Lower bounds from spin-reflection positivity for a 12-site piece of the triangular lattice in the attractive Hubbard model

The sites, with one orbital each, lie on a triangular grid:

             1
   2   3   4
 5   6   7   8   9
      10      11  12

The 19 nearest-neighbour bonds are 2–3–4, 5–6–7–8–9, 11–12, 1–4, 2–5, 2–6, 3–6, 3–7, 4–7, 4–8, 6–10, 7–10, 8–11, 9–11 and 9–12. The Hamiltonian is H = −t Σ hᵢⱼ + U Σ nᵢ↑nᵢ↓, where hᵢⱼ = Σσ (c†ᵢσ cⱼσ + h.c.) hops along a bond. Here t = 1 and U = −4, so energies are in units of t.

E(N) is the lowest energy of this finite lattice model with N electrons. We certify E(6) and its even neighbours.

Bounds are rounded outwards (lower ones down, upper ones up), unless marked ≈. Differences and percentages come from the printed numbers, and errors marked < are rounded up.

Every multiplet of 6 electrons has a state with three of each spin. Its amplitudes form a 220×220 matrix W, indexed by the up and down occupations a and b. H acts as L(W) = TW + WT + D∘W, where T is the one-body operator for three spinless fermions, ∘ multiplies entries and D(a, b) = −4a·b. So D is minus a Gram matrix.

Replacing a Hermitian W by |W| can't raise that term and changes no other, so some lowest state has W₀ ⪰ 0 (Lieb). If W ≻ 0 and L(W) ⪰ eW, then E(6) tr(W₀W) = tr(W₀L(W)) ≥ e tr(W₀W). This matrix form of Barta's bound needs only 220×220 factorizations for 48,400 amplitudes. The one-electron levels are −3.693, −2.611, −1.620, −0.809, −0.086, 0, 0.876, 1, 1.323, 1.554, 1.851 and 2.214. W = 1 has L(W) = 2T − 12, so the lowest three give e ≈ 2×(−7.924) − 12 = −27.848. The best determinant found gives −19.53180 and a converged Lanczos vector −20.82364. Errors below are measured from the latter, as shares of the correlation energy between the two, 1.29184.

The matrix exp(−βT) is a number-projected BCS state, and multiplying its entries by exp(−gD), a Gutzwiller factor, keeps it positive. With tr W² = 1 and δ = 10⁻⁷ added to the diagonal, the largest e and the Rayleigh quotient bracket E(6) (a dash is below −100):

β | g = 0 | g = 0.05 | g = 0.1 | g = 0.2 | g = 0.3
0.3 | [−22.4, −18.7] | [−22.9, −18.1] | [−23.5, −17.4] | [−24.5, −16.0] | [−25.3, −14.8]
0.5 | [−42, −19.83] | [−21.66, −19.7] | [−22.1, −19.3] | [−23.2, −17.9] | [−24.2, −16.4]
0.7 | [–, −19.91] | [−29.7, −20.22] | [−21.39, −20.17] | [−22.4, −19.1] | [−23.5, −17.5]
1.5 | [–, −19.4] | [−54, −20.17] | [−29.2, −20.60] | [−23.4, −20.41] | [−23.1, −19.1]
3 | [–, −19.2] | [−68, −20.02] | [−58, −20.51] | [−55, −20.47] | [−53, −19.2]
10 | [–, −19.2] | [–, −19.97] | [–, −20.46] | [–, −20.44] | [–, −19.2]

The best lower bound here, at β = 0.7 and g = 0.1, errs by 44%, and the best upper bound, at β = 1.5 and g = 0.1, by 17%. The latter state's own lower bound is worse than that of W = 1. Lanczos vectors grown from W = 1 needn't be positive, so δ is tuned for their lower bounds.

steps | least eigenvalue of W | δ | E(6) ≥ | error | E(6) ≤ | error
4 | −0.02 | 0.1 | −22.63 | 140% | −19.565 | 97%
8 | −0.01 | 0.1 | −23.05 | 172% | −20.705 | 9.2%
12 | −0.004 | 0.1 | −24.19 | 261% | −20.8182 | 0.42%
16 | −7×10⁻⁵ | 0.001 | −21.50 | 52% | −20.82340 | 0.019%
24 | −5×10⁻⁷ | 10⁻⁴ | −20.872 | 3.7% | −20.82364 | <0.0008%

After 74 Lanczos steps, W's eigenvalues begin 0.863, 0.253, 0.192, 0.177 and 0.167. With δ = 10⁻⁹ it proves −20.82366 ≤ E(6) ≤ −20.82364, in 0.2 s. Other sectors go the same way.

N | size of W | free electrons | E(N) ≥ | E(N) ≤ | E(N) − E(N − 2)
2 | 12 | −7.386 | −8.3617 | −8.3616 | –
4 | 66 | −12.608 | −15.2010 | −15.2009 | [−6.8394, −6.8392]
6 | 220 | −15.848 | −20.8237 | −20.8236 | [−5.6228, −5.6226]
8 | 495 | −17.466 | −25.4305 | −25.4304 | [−4.6069, −4.6067]
10 | 792 | −17.638 | −29.4586 | −29.4585 | [−4.0282, −4.0280]

So at N = 6 the next pair costs 1.0157 to 1.0161 more than the last, against 1.622 for free electrons.